# Bounds from the two-particle reduced Hamiltonian: 4 electrons in 5 orbitals of LiN at 1.68 Å

LiN, with its nuclei 1.68 Å apart along z. We keep 4 electrons in 5 localized ROHF/cc-pVTZ orbitals of the triplet, and freeze the other 6. Filled in the mean field: 1 = σ(Li–N). Half filled: 2 = px(N), 3 = py(N). Empty: 4 = px(Li), 5 = σ*(Li–N).

H = Σ h_pq E_pq + ½ Σ (pq|rs) (E_pq E_rs − δ_qr E_ps), where E_pq = a†_p↑ a_q↑ + a†_p↓ a_q↓. It is defined by these rounded integrals, in units of 10 millihartree, with h_pq = h_qp and (pq|rs) = (qp|rs) = (rs|pq). Any others are zero.
h11 = −261, h22 = −202, h33 = −202, h44 = −80, h55 = −95, h15 = 28, h24 = 24
(11|11) = 69, (11|22) = 61, (11|33) = 61, (11|44) = 24, (11|55) = 32, (22|22) = 62, (22|33) = 56, (22|44) = 24, (22|55) = 30, (33|33) = 62, (33|44) = 23, (33|55) = 30, (44|44) = 21, (44|55) = 20, (55|55) = 23
(12|12) = 11, (13|13) = 11, (14|14) = 1, (15|15) = 4, (23|23) = 3, (24|24) = 3, (25|25) = 2, (35|35) = 2, (45|45) = 2
(11|15) = −11, (11|24) = −9, (22|15) = −9, (22|24) = −10, (33|15) = −9, (33|24) = −9, (44|15) = −1, (55|15) = −2, (55|24) = −2
(12|14) = −2, (12|25) = −1, (12|45) = 3, (13|35) = −1, (14|25) = 1, (15|24) = 3, (23|34) = −1, (25|45) = 1

Proved bounds are rounded outwards, and the gaps between them come from the printed numbers. Means, estimates and other approximate numbers below are rounded one at a time, so a list of them can miss its exact total in the last digit, and one that shows as zero may just be small. The bounds and gains that are used to compare choices come from unrounded coefficients, so a proof with rounded ones can differ from them. Choices that are combined are tuned again together, so their gains do not simply add.

The aim is to bound the lowest energy E of 4 electrons from below, with a proof that diagonalizes only a two-particle matrix.

## A trial state

H is small enough to diagonalize numerically, so we use the ground state and its energy to choose a short trial state, allowing up to nine configurations and 36 determinants in all. For an upper bound, mix these configurations, where |2↑↑00⟩ means a†_1↑ a†_1↓ a†_2↑ a†_3↑ acting on the vacuum, and so on:
φ1 = |2↑↑00⟩
φ2 = 2|↑0↑↑↓⟩ − |↑0↑↓↑⟩ − |↓0↑↑↑⟩
φ3 = |0↑↑02⟩
The determinant |2↑↑00⟩ has the energy −2·261 − 202 − 202 + 69 + 2·61 + 2·61 + 56 − 11 − 11 − 3 = −582. By the Slater–Condon rules, the lower triangle of ⟨φi|H + 582|φj⟩ is
φ1: 0
φ2: −9, 757
φ3: 4, 0, 180
Take ψ = 100 φ1 + φ2 − 2 φ3. Then ⟨ψ|H + 582|ψ⟩ = −1923 and ⟨ψ|ψ⟩ = 10010, so E ≤ −582 − 1923/10010 ≤ −582.19.

## Putting every pair in the lowest pair state

Each of N particles belongs to N − 1 pairs, so H is the sum over all pairs of M/(N − 1), where M = h(1) + h(2) + (N − 1) v(1, 2) is Coleman's reduced Hamiltonian for two particles, and v is the repulsion. If M's lowest eigenvalue is m, then M − m is a sum of projectors on pair states, each of which contributes the square of an operator that removes a pair. There are N(N − 1)/2 pairs, so E ≥ N m/2.

Write s12 for the singlet pair state of orbitals 1 and 2, t12 for their triplets, and so on. The diagonal of M is 2 h_pp + (N − 1)(pp|pp) for s_pp, and h_pp + h_qq + (N − 1)((pp|qq) ± (pq|pq)) for s_pq and t_pq. All eigenvalues below include the off-diagonal elements too, and were bounded in exact arithmetic.

With N = 4 electrons, the diagonal is
s11 −315, s12 −247, s13 −247, s14 −266, s15 −248, s22 −218, s23 −227, s24 −201, s25 −201, s33 −218, s34 −213, s35 −201, s44 −97, s45 −109, s55 −121
t12 −313, t13 −313, t14 −272, t15 −272, t23 −245, t24 −219, t25 −213, t34 −213, t35 −213, t45 −121
Its lowest singlet and triplet eigenvalues are at least −333.5 and −313.46, so E ≥ −2·333.5 = −667.

The same can be done with the 6 holes. The completely filled state has the energy −77. Holes repel each other as electrons do, and their one-particle matrix is minus the Fock matrix of that state, h′_pq = −h_pq − Σ_r (2 (pq|rr) − (pr|rq)):
h′11 = −137, h′22 = −183, h′33 = −184, h′44 = −117, h′55 = −142, h′15 = 21, h′24 = 24

With N = 6 holes, the diagonal is
s11 71, s12 40, s13 39, s14 −129, s15 −99, s22 −56, s23 −72, s24 −165, s25 −165, s33 −58, s34 −186, s35 −166, s44 −129, s45 −149, s55 −169
t12 −70, t13 −71, t14 −139, t15 −139, t23 −102, t24 −195, t25 −185, t34 −186, t35 −186, t45 −169
Its lowest singlet and triplet eigenvalues are at least −198.96 and −196.74, so E ≥ −77 − 3·198.96 = −673.88.

Electrons do better, so go on with electrons. The bound is still about 84.8 below the upper bound.

## Limits on how the pairs can be distributed

From now on let s12 and t12 also stand for the mean numbers of electron pairs in those states, and n1 for the mean number of electrons in orbital 1. Counting pairs gives 3 n1 = 2 s11 + Σ_q (s1q + t1q), over q ≠ 1. The bound lets all 6 pairs sit in one state, which fermions can't do. None of these quantities can be negative:
- 3 − Σ s, summed over all singlet states, which is half the excess of the total spin squared over its least value.
- 1 − n_p + s_pp, 2 − n_p − n_q + 2 s_pq and 6 − 3 n_p − 3 n_q + 2 t_pq, from squaring the operators that add a pair of electrons (the Q condition).
- n_p − 2 s_pp, n_p + s_pq − t_pq and 3 n_p − 3 s_pq − t_pq, from squaring the operators that flip a spin in p, or move a particle from p to q without or with a spin matrix (the G condition).
Subtracting any positive multiples of them from H only lowers it, and changes only the diagonal of M and a constant. Subtracting x s_pq or x t_pq lowers that element by 3x, and subtracting x n_p lowers each element by x for each of its particles in p.

Optimizing all 71 quantities together shows that they could raise the bound to about −602.15 (computed, not proved), and we look for a short proof that comes close to that. We add a few quantities at a time, and stop when the rest would close little of the gap to the upper bound.

## Round 1

The bound so far would be reached by about these numbers of pairs, after sharing out any under 0.1 among the rest:
s11 = 5.29, s22 = 0.35, s33 = 0.36
They imply n ≈ (3.53, 0.23, 0.24, 0.00, 0.00), against (2.00, 1.00, 1.00, 0.00, 0.00) in ψ. That puts more than two electrons in orbital 1. By itself a quantity can help only if it is negative for these numbers, and it can be used most heavily if it is nearly zero in ψ. Each table has a selection of the quantities not yet subtracted. Of those that are clearly negative, it has up to seven that are most negative compared with their effect on M, and any with Σ s. Of those that are clearly positive, it has the one that is smallest in ψ. The last column is what each quantity would add alone, with the best multiples (computed, not proved).

| quantity | for these numbers | in ψ | gain |
| --- | --- | --- | --- |
| 3 − Σ s | −3.00 | 1.00 | 20.0 |
| n1 − 2 s11 | −7.05 | 0.00 | 31.1 |
| 1 − n3 + s33 | 1.12 | 0.00 | 0.0 |
| 6 − 3 n1 − 3 n2 + 2 t12 | −5.28 | 0.00 | 18.4 |
| 2 − n1 − n3 + 2 s13 | −1.77 | 0.00 | 24.8 |
| 6 − 3 n1 − 3 n3 + 2 t13 | −5.30 | 0.00 | 18.7 |
| 6 − 3 n1 − 3 n4 + 2 t14 | −4.58 | 0.00 | 38.9 |
| 6 − 3 n1 − 3 n5 + 2 t15 | −4.58 | 0.00 | 40.1 |

Optimizing these together, and leaving out those that add little, leads us to subtract
10.9(6 − 3 n1 − 3 n5 + 2 t15)

This leaves the constant 65.4 to pay, and the diagonal of M becomes
s11 −249.6, s12 −214.3, s13 −214.3, s14 −233.3, s15 −182.6, s22 −218, s23 −227, s24 −201, s25 −168.3, s33 −218, s34 −213, s35 −168.3, s44 −97, s45 −76.3, s55 −55.6
t12 −280.3, t13 −280.3, t14 −239.3, t15 −272, t23 −245, t24 −219, t25 −180.3, t34 −213, t35 −180.3, t45 −88.3
Its lowest singlet and triplet eigenvalues are at least −280.5 and −280.76, so E ≥ −2·280.76 − 65.4 = −626.92.

## Round 2

The bound so far would be reached by about these numbers of pairs, after sharing out any under 0.1 among the rest:
t12 = 6
They imply n ≈ (2.00, 2.00, 0.00, 0.00, 0.00).

| quantity | for these numbers | in ψ | gain |
| --- | --- | --- | --- |
| 1 − n1 + s11 | −1.00 | 0.00 | 1.8 |
| 1 − n2 + s22 | −1.00 | 0.00 | 0.3 |
| 1 − n3 + s33 | 1.00 | 0.00 | 0.0 |
| 2 − n1 − n2 + 2 s12 | −2.00 | 0.00 | 0.6 |
| n1 + s12 − t12 | −4.00 | 1.00 | 0.4 |
| n2 + s12 − t12 | −4.00 | 0.00 | 0.6 |

Optimizing these together with the ones subtracted earlier, and leaving out those that add little, leads us to subtract, in all,
5.5(1 − n3 + s33) + 11.3(2 − n1 − n2 + 2 s12) + 11.6(6 − 3 n1 − 3 n5 + 2 t15)

This leaves the constant 97.7 to pay, and the diagonal of M becomes
s11 −222.8, s12 −257.4, s13 −195.4, s14 −219.9, s15 −167.1, s22 −195.4, s23 −210.2, s24 −189.7, s25 −154.9, s33 −223.5, s34 −207.5, s35 −160.7, s44 −97, s45 −74.2, s55 −51.4
t12 −255.6, t13 −261.4, t14 −225.9, t15 −260.7, t23 −228.2, t24 −207.7, t25 −166.9, t34 −207.5, t35 −172.7, t45 −86.2
Its lowest singlet and triplet eigenvalues are at least −261.58 and −261.59, so E ≥ −2·261.59 − 97.7 = −620.88.

## Round 3

The bound so far would be reached by about these numbers of pairs, after sharing out any under 0.1 among the rest:
s11 = 1.11, s12 = 0.12, s22 = 0.17, s33 = 0.66, t13 = 3.66, t15 = 0.28
They imply n ≈ (2.09, 0.15, 1.66, 0.00, 0.09).

| quantity | for these numbers | in ψ | gain |
| --- | --- | --- | --- |
| n2 − 2 s22 | −0.19 | 1.00 | 0.6 |
| 6 − 3 n1 − 3 n2 + 2 t12 | −0.74 | 0.00 | 0.9 |
| 2 − n1 − n3 + 2 s13 | −1.75 | 0.00 | 14.5 |
| n1 + s13 − t13 | −1.57 | 1.00 | 3.1 |
| n3 + s13 − t13 | −2.00 | 0.00 | 5.5 |
| 6 − 3 n1 − 3 n4 + 2 t14 | −0.28 | 0.00 | 0.3 |
| 2 − n1 − n5 + 2 s15 | −0.19 | 0.00 | 0.3 |
| n2 + s23 − t23 | 0.15 | 0.00 | 0.0 |

Optimizing these together with the ones subtracted earlier, and leaving out those that add little, leads us to subtract, in all,
10.3(2 − n1 − n2 + 2 s12) + 10(2 − n1 − n3 + 2 s13) + 7.8(6 − 3 n1 − 3 n5 + 2 t15)

This leaves the constant 87.4 to pay, and the diagonal of M becomes
s11 −227.6, s12 −254.8, s13 −253.3, s14 −222.3, s15 −180.9, s22 −197.4, s23 −206.7, s24 −190.7, s25 −167.3, s33 −198, s34 −203, s35 −167.6, s44 −97, s45 −85.6, s55 −74.2
t12 −259, t13 −259.3, t14 −228.3, t15 −251.7, t23 −224.7, t24 −208.7, t25 −179.3, t34 −203, t35 −179.6, t45 −97.6
Its lowest singlet and triplet eigenvalues are at least −259.12 and −259.55, so E ≥ −2·259.55 − 87.4 = −606.5.

## Round 4

This round allows every quantity subtracted earlier, including any since left out. With those, the best bound would be reached by about these numbers of pairs, after sharing out any under 0.1 among the rest:
s12 = 0.98, s14 = 0.1, t12 = 4.92
They imply n ≈ (2.00, 1.97, 0.00, 0.03, 0.00).

| quantity | for these numbers | in ψ | gain |
| --- | --- | --- | --- |
| 1 − n1 + s11 | −1.00 | 0.00 | 2.2 |
| 1 − n2 + s22 | −0.97 | 0.00 | 1.0 |
| n1 + s12 − t12 | −1.94 | 1.00 | 1.0 |
| 3 n1 − 3 s12 − t12 | −1.86 | 3.00 | 0.5 |
| n2 + s12 − t12 | −1.97 | 0.00 | 2.4 |
| 3 n2 − 3 s12 − t12 | −1.96 | 0.00 | 2.7 |
| n4 + s14 − t14 | 0.13 | 0.00 | 0.0 |
| 3 n4 − 3 s14 − t14 | −0.20 | 0.00 | 0.6 |

Optimizing these together with the ones subtracted earlier, and leaving out those that add little, leads us to subtract, in all,
(1 − n1 + s11) + 11.3(2 − n1 − n2 + 2 s12) + (3 n2 − 3 s12 − t12) + 11(2 − n1 − n3 + 2 s13) + 9.7(6 − 3 n1 − 3 n5 + 2 t15)

This leaves the constant 103.8 to pay, and the diagonal of M becomes
s11 −213.2, s12 −245.1, s13 −249.6, s14 −213.6, s15 −166.5, s22 −201.4, s23 −207.7, s24 −192.7, s25 −163.6, s33 −196, s34 −202, s35 −160.9, s44 −97, s45 −79.9, s55 −62.8
t12 −249.3, t13 −249.6, t14 −219.6, t15 −248.7, t23 −225.7, t24 −210.7, t25 −175.6, t34 −202, t35 −172.9, t45 −91.9
Its lowest singlet and triplet eigenvalues are at least −249.86 and −249.87, so E ≥ −2·249.87 − 103.8 = −603.54.

## Where the slack is

As we saw, all the quantities together give about −602.15. They only change the diagonal of M. The full D, Q and G conditions, whose squares also mix different orbitals, would give about −582.41 with the same limit on the spin (both computed, not proved).

The lower bound is at most 21.35 below the upper bound. Evaluating each nonnegative part in ψ shows where that slack lies.

| part | slack |
| --- | --- |
| (1 − n1 + s11) | 0.00 |
| 11.3(2 − n1 − n2 + 2 s12) | 0.01 |
| (3 n2 − 3 s12 − t12) | 0.00 |
| 11(2 − n1 − n3 + 2 s13) | 0.01 |
| 9.7(6 − 3 n1 − 3 n5 + 2 t15) | 0.00 |
| the pairs above the lowest eigenvalue of M | 21.33 |

## Result

So −603.54 ≤ E ≤ −582.19 is proved for this Hamiltonian. The window is 21.35 wide (about 214 millihartree). Diagonalizing in floating point gives E ≈ −582.31, which isn't part of the proof.

# The same method for 4 electrons in 5 orbitals of LiN at 1.90 Å

LiN, with its nuclei 1.90 Å apart along z. We keep 4 electrons in 5 localized ROHF/cc-pVTZ orbitals of the triplet, and freeze the other 6. Filled in the mean field: 1 = σ(Li–N). Half filled: 2 = px(N), 3 = py(N). Empty: 4 = px(Li), 5 = σ*(Li–N).

H = Σ h_pq E_pq + ½ Σ (pq|rs) (E_pq E_rs − δ_qr E_ps), where E_pq = a†_p↑ a_q↑ + a†_p↓ a_q↓. It is defined by these rounded integrals, in units of 10 millihartree, with h_pq = h_qp and (pq|rs) = (qp|rs) = (rs|pq). Any others are zero.
h11 = −250, h22 = −200, h33 = −200, h44 = −77, h55 = −101, h15 = 32, h24 = 21
(11|11) = 71, (11|22) = 59, (11|33) = 59, (11|44) = 23, (11|55) = 34, (22|22) = 62, (22|33) = 56, (22|44) = 22, (22|55) = 31, (33|33) = 62, (33|44) = 21, (33|55) = 31, (44|44) = 21, (44|55) = 20, (55|55) = 24
(12|12) = 10, (13|13) = 10, (14|14) = 1, (15|15) = 5, (23|23) = 3, (24|24) = 2, (25|25) = 2, (35|35) = 2, (45|45) = 3
(11|15) = −13, (11|24) = −8, (22|15) = −10, (22|24) = −9, (33|15) = −10, (33|24) = −8, (55|15) = −3, (55|24) = −2
(12|14) = −1, (12|25) = −1, (12|45) = 2, (13|35) = −1, (14|25) = 1, (15|24) = 3, (23|34) = −1, (25|45) = 1

The aim is to bound the lowest energy E of 4 electrons from below, with a proof that diagonalizes only a two-particle matrix.

## A trial state

H is small enough to diagonalize numerically, so we use the ground state and its energy to choose a short trial state, allowing up to nine configurations and 36 determinants in all. For an upper bound, mix these configurations, where |2↑↑00⟩ means a†_1↑ a†_1↓ a†_2↑ a†_3↑ acting on the vacuum, and so on:
φ1 = |2↑↑00⟩
φ2 = |0↑↑02⟩
φ3 = 2|↑0↑↑↓⟩ − |↑0↑↓↑⟩ − |↓0↑↑↑⟩
The determinant |2↑↑00⟩ has the energy −2·250 − 200 − 200 + 71 + 2·59 + 2·59 + 56 − 10 − 10 − 3 = −560. By the Slater–Condon rules, the lower triangle of ⟨φi|H + 560|φj⟩ is
φ1: 0
φ2: 5, 155
φ3: −9, −3, 684
Take ψ = 50 φ1 − 2 φ2 + φ3. Then ⟨ψ|H + 560|ψ⟩ = −584 and ⟨ψ|ψ⟩ = 2510, so E ≤ −560 − 584/2510 ≤ −560.23.

## Putting every pair in the lowest pair state

All eigenvalues below include the off-diagonal elements too, and were bounded in exact arithmetic.

With N = 4 electrons, the diagonal is
s11 −287, s12 −243, s13 −243, s14 −255, s15 −234, s22 −214, s23 −223, s24 −205, s25 −202, s33 −214, s34 −214, s35 −202, s44 −91, s45 −109, s55 −130
t12 −303, t13 −303, t14 −261, t15 −264, t23 −241, t24 −217, t25 −214, t34 −214, t35 −214, t45 −127
Its lowest singlet and triplet eigenvalues are at least −306.81 and −303.48, so E ≥ −2·306.81 = −613.62.

The same can be done with the 6 holes. The completely filled state has the energy −68. Holes repel each other as electrons do, and their one-particle matrix is minus the Fock matrix of that state, h′_pq = −h_pq − Σ_r (2 (pq|rr) − (pr|rq)):
h′11 = −145, h′22 = −181, h′33 = −181, h′44 = −110, h′55 = −143, h′15 = 22, h′24 = 23

With N = 6 holes, the diagonal is
s11 65, s12 19, s13 19, s14 −135, s15 −93, s22 −52, s23 −67, s24 −171, s25 −159, s33 −52, s34 −186, s35 −159, s44 −115, s45 −138, s55 −166
t12 −81, t13 −81, t14 −145, t15 −143, t23 −97, t24 −191, t25 −179, t34 −186, t35 −179, t45 −168
Its lowest singlet and triplet eigenvalues are at least −195.32 and −191.52, so E ≥ −68 − 3·195.32 = −653.96.

Electrons do better, so go on with electrons. The bound is still about 53.4 below the upper bound.

## Limits on how the pairs can be distributed

From now on let s12 and t12 also stand for the mean numbers of electron pairs in those states, and n1 for the mean number of electrons in orbital 1. Counting pairs gives 3 n1 = 2 s11 + Σ_q (s1q + t1q), over q ≠ 1. None of these quantities can be negative:
- 3 − Σ s, summed over all singlet states, which is half the excess of the total spin squared over its least value.
- 1 − n_p + s_pp, 2 − n_p − n_q + 2 s_pq and 6 − 3 n_p − 3 n_q + 2 t_pq, from squaring the operators that add a pair of electrons (the Q condition).
- n_p − 2 s_pp, n_p + s_pq − t_pq and 3 n_p − 3 s_pq − t_pq, from squaring the operators that flip a spin in p, or move a particle from p to q without or with a spin matrix (the G condition).
Subtracting x s_pq or x t_pq lowers that element by 3x, and subtracting x n_p lowers each element by x for each of its particles in p.

Optimizing all 71 quantities together shows that they could raise the bound to about −577.78 (computed, not proved), and we look for a short proof that comes close to that.

## Round 1

The bound so far would be reached by about these numbers of pairs, after sharing out any under 0.1 among the rest:
s11 = 5.08, s15 = 0.1, s22 = 0.41, s33 = 0.41
They imply n ≈ (3.42, 0.27, 0.27, 0.00, 0.03), against (1.99, 1.00, 1.00, 0.00, 0.01) in ψ. That puts more than two electrons in orbital 1. The last column is what each quantity would add alone, with the best multiples (computed, not proved).

| quantity | for these numbers | in ψ | gain |
| --- | --- | --- | --- |
| 3 − Σ s | −3.00 | 1.00 | 3.3 |
| n1 − 2 s11 | −6.74 | 0.00 | 5.1 |
| 1 − n3 + s33 | 1.14 | 0.00 | 0.0 |
| 2 − n1 − n2 + 2 s12 | −1.69 | 0.00 | 7.0 |
| 6 − 3 n1 − 3 n2 + 2 t12 | −5.08 | 0.01 | 3.0 |
| 6 − 3 n1 − 3 n3 + 2 t13 | −5.08 | 0.01 | 3.2 |
| 6 − 3 n1 − 3 n4 + 2 t14 | −4.26 | 0.01 | 6.6 |
| 6 − 3 n1 − 3 n5 + 2 t15 | −4.36 | 0.00 | 6.7 |

Optimizing these together, and leaving out those that add little, leads us to subtract
9.4(1 − n3 + s33) + 9.6(2 − n1 − n2 + 2 s12) + 3.7(6 − 3 n1 − 3 n5 + 2 t15)

This leaves the constant 50.8 to pay, and the diagonal of M becomes
s11 −245.6, s12 −270.3, s13 −212.9, s14 −234.3, s15 −202.2, s22 −194.8, s23 −204, s24 −195.4, s25 −181.3, s33 −223.4, s34 −204.6, s35 −181.5, s44 −91, s45 −97.9, s55 −107.8
t12 −272.7, t13 −272.9, t14 −240.3, t15 −254.4, t23 −222, t24 −207.4, t25 −193.3, t34 −204.6, t35 −193.5, t45 −115.9
Its lowest singlet and triplet eigenvalues are at least −273.21 and −273.25, so E ≥ −2·273.25 − 50.8 = −597.3.

## Round 2

The bound so far would be reached by about these numbers of pairs, after sharing out any under 0.1 among the rest:
s12 = 0.49, t12 = 2.49, t13 = 3.02
They imply n ≈ (2.00, 0.99, 1.01, 0.00, 0.00).

| quantity | for these numbers | in ψ | gain |
| --- | --- | --- | --- |
| 1 − n1 + s11 | −1.00 | 0.00 | 2.9 |
| n2 + s12 − t12 | −1.01 | 0.00 | 2.4 |
| 3 n2 − 3 s12 − t12 | −0.98 | 0.00 | 2.4 |
| 2 − n1 − n3 + 2 s13 | −1.01 | 0.00 | 9.3 |
| n1 + s13 − t13 | −1.02 | 1.00 | 3.1 |
| n3 + s13 − t13 | −2.01 | 0.00 | 9.4 |
| n2 + s23 − t23 | 0.99 | 0.00 | 0.0 |

Optimizing these together with the ones subtracted earlier, and leaving out those that add little, leads us to subtract, in all,
4.5(2 − n1 − n2 + 2 s12) + 5(n2 + s12 − t12) + 5.8(2 − n1 − n3 + 2 s13) + 4.2(n3 + s13 − t13) + 8.3(6 − 3 n1 − 3 n5 + 2 t15)

This leaves the constant 70.4 to pay, and the diagonal of M becomes
s11 −216.6, s12 −250.3, s13 −253.6, s14 −219.8, s15 −173.9, s22 −215, s23 −221.9, s24 −205.5, s25 −177.6, s33 −210.8, s34 −212.4, s35 −175.5, s44 −91, s45 −84.1, s55 −80.2
t12 −253.3, t13 −253.6, t14 −225.8, t15 −253.7, t23 −239.9, t24 −217.5, t25 −189.6, t34 −212.4, t35 −187.5, t45 −102.1
Its lowest singlet and triplet eigenvalues are at least −253.99 and −253.98, so E ≥ −2·253.99 − 70.4 = −578.38.

## Where the slack is

As we saw, all the quantities together give about −577.78. They only change the diagonal of M. The full D, Q and G conditions, whose squares also mix different orbitals, would give about −560.57 with the same limit on the spin (both computed, not proved).

The lower bound is at most 18.15 below the upper bound.

| part | slack |
| --- | --- |
| 4.5(2 − n1 − n2 + 2 s12) | 0.02 |
| 5(n2 + s12 − t12) | 0.01 |
| 5.8(2 − n1 − n3 + 2 s13) | 0.01 |
| 4.2(n3 + s13 − t13) | 0.01 |
| 8.3(6 − 3 n1 − 3 n5 + 2 t15) | 0.01 |
| the pairs above the lowest eigenvalue of M | 18.09 |

## Result

So −578.38 ≤ E ≤ −560.23 is proved for this Hamiltonian. The window is 18.15 wide (about 182 millihartree). Diagonalizing in floating point gives E ≈ −560.45, which isn't part of the proof.